Effective mass along ∇z from the ground state's density, in a tetragonal lattice with space group P4̄2₁m

In the infinite continuum, H = −∇² + (∇²√ρ)/√ρ has ground state √ρ, where

ρ = 1 − 0.3 C₁ + 0.2 C₂ − 0.6 C₃
C₁ = cos z
C₂ = cos x sin z − cos y sin z
C₃ = sin x sin y sin z

The coordinates are the phases of the reciprocal basis vectors, in which ∇² = ∂x² + ∂y² + 1.5∂z². For small k along ∇z the lowest band is φ|k|². Bound φ = m/m*, which is also a mean-field condensate's superfluid fraction at this density.

Bounds are rounded outwards (lower ones down, upper ones up). Percentages come from the printed numbers.

For periodic u, the state √ρ exp(iκ(z + u)) has energy κ²J, where J = ⟨ρ|∇(z + u)|²⟩ is a mean over the cell. The best u is exact to order κ², so φ = min J/1.5. Subdividing the cell proves 0.26 ≤ ρ ≤ 1.74, so φ ≥ 0.26. By Cauchy–Schwarz, any conserved current also gives a lower bound. A uniform one gives φ ≥ 1/⟨1/ρ⟩ ≥ 0.87, and straight streamlines (Leggett) the mean of each line's harmonic mean, φ ≥ 0.87. At fixed z, ρ averages to 1 − 0.3 cos z, so the best u(z) gives the harmonic mean of that, φ ≤ 0.954.

Any u has a residual r = ∇·ρ∇(z + u), and correcting it would lower J by exactly ⟨r (−∇·ρ∇)⁻¹ r⟩. Replacing ρ there by its extremes puts the minimum between J − R/0.26 and J − R/1.74, where R = ⟨r (−∇²)⁻¹ r⟩. These twelve waves are needed, with −∇²f = tf:

wave | t | mean square
f₁ = sin z | 1.5 | 1/2
f₂ = cos x cos z − cos y cos z | 2.5 | 1/2
f₃ = sin x sin y cos z | 3.5 | 1/8
f₄ = cos x − cos y | 1 | 1
f₅ = sin x sin y | 2 | 1/4
f₆ = sin 2z | 6 | 1/2
f₇ = cos x cos 2z − cos y cos 2z | 7 | 1/2
f₈ = sin x sin y cos 2z | 8 | 1/8
f₉ = cos x cos y sin 2z | 8 | 1/8
f₁₀ = cos 2x sin 2z + cos 2y sin 2z | 10 | 1/2
f₁₁ = sin 2x sin y sin 2z − sin x sin 2y sin 2z | 11 | 1/4
f₁₂ = cos 2x cos 2y sin 2z | 14 | 1/8

∇z·∇C₁ = −1.5 f₁, ∇z·∇C₂ = 1.5 f₂ and ∇z·∇C₃ = 1.5 f₃. So u = 0 has r = 0.45 f₁ + 0.3 f₂ − 0.9 f₃ and R = 0.45²×(1/2)/1.5 + 0.3²×(1/2)/2.5 + 0.9²×(1/8)/3.5 ≈ 0.1144, giving 0.706 ≤ φ ≤ 0.957, which gains nothing from below. Next vary u in f₁, f₂ and f₃.

−∇·(C₁∇f₁) = (3/2) f₆
−∇·(C₂∇f₁) = −(3/2) f₇
−∇·(C₃∇f₁) = −(3/2) f₈
−∇·(C₁∇f₂) = (1/2) f₄ + 2 f₇
−∇·(C₂∇f₂) = (3/2) f₆ − 4 f₉ + (5/4) f₁₀
−∇·(C₃∇f₂) = (5/4) f₁₁
−∇·(C₁∇f₃) = f₅ + (5/2) f₈
−∇·(C₂∇f₃) = (3/2) f₁₁
−∇·(C₃∇f₃) = (3/8) f₆ − (5/8) f₁₀ + (7/8) f₁₂

With coefficients c₁, c₂ and c₃, J = 1.5 − 0.45 c₁ − 0.3 c₂ + 0.225 c₃ + 0.75 c₁² + 1.25 c₂² + 0.4375 c₃². Near its minimum, u = 0.3 f₁ + 0.12 f₂ − 0.26 f₃ has J ≈ 1.3856 and
r = 0.01 f₃ + 0.018 f₄ − 0.078 f₅ + 0.0405 f₆ + 0.162 f₇ − 0.465 f₈ + 0.096 f₉ + 0.0675 f₁₀ + 0.168 f₁₁ − 0.1365 f₁₂.
Then R ≈ 0.00766 (its largest parts being 44% from f₈, 24% from f₇ and 9.9% from f₅), so 0.904 ≤ φ ≤ 0.921. The best u has the symmetry of ∇z·∇ρ, and all such waves up to a cutoff give:

symmetrized waves in u | J/1.5 ≤ | φ ≥ | φ ≤ | width/(1 − φ) | time
6 with t ≤ 3.5 | 0.923 | 0.905 | 0.921 | 19% | 0.9 ms
15 with t ≤ 8 | 0.9191 | 0.9149 | 0.9185 | 4.4% | 0.9 ms
33 with t ≤ 15 | 0.91815 | 0.91702 | 0.91798 | 1.2% | 1 ms
76 with t ≤ 26.5 | 0.917811 | 0.917717 | 0.917797 | 0.097% | 2 ms
169 with t ≤ 49 | 0.9177802 | 0.9177743 | 0.9177793 | 0.0061% | 3 ms
373 with t ≤ 85 | 0.91777810 | 0.91777792 | 0.91777808 | 0.00019% | 9 ms

So 1.08958801 ≤ m*/m ≤ 1.08958821. Second order in ρ − 1 gives 1 − 0.1144/1.5, which is provably too high, by about 7.2% of 1 − φ. Along ∇x, φ lies in [0.9820, 0.9821], so that direction is lighter.

Changing the modulation gives:

ρ | second order | certified φ
1 − 0.15 C₁ + 0.1 C₂ − 0.3 C₃ | 0.9809 | [0.9806, 0.9807]
1 + 0.2 C₂ − 0.6 C₃ | 0.9687 | [0.9672, 0.9673]
1 − 0.3 C₁ − 0.6 C₃ | 0.9357 | [0.9317, 0.9318]
1 − 0.3 C₁ + 0.2 C₂ | 0.9430 | [0.9406, 0.9407]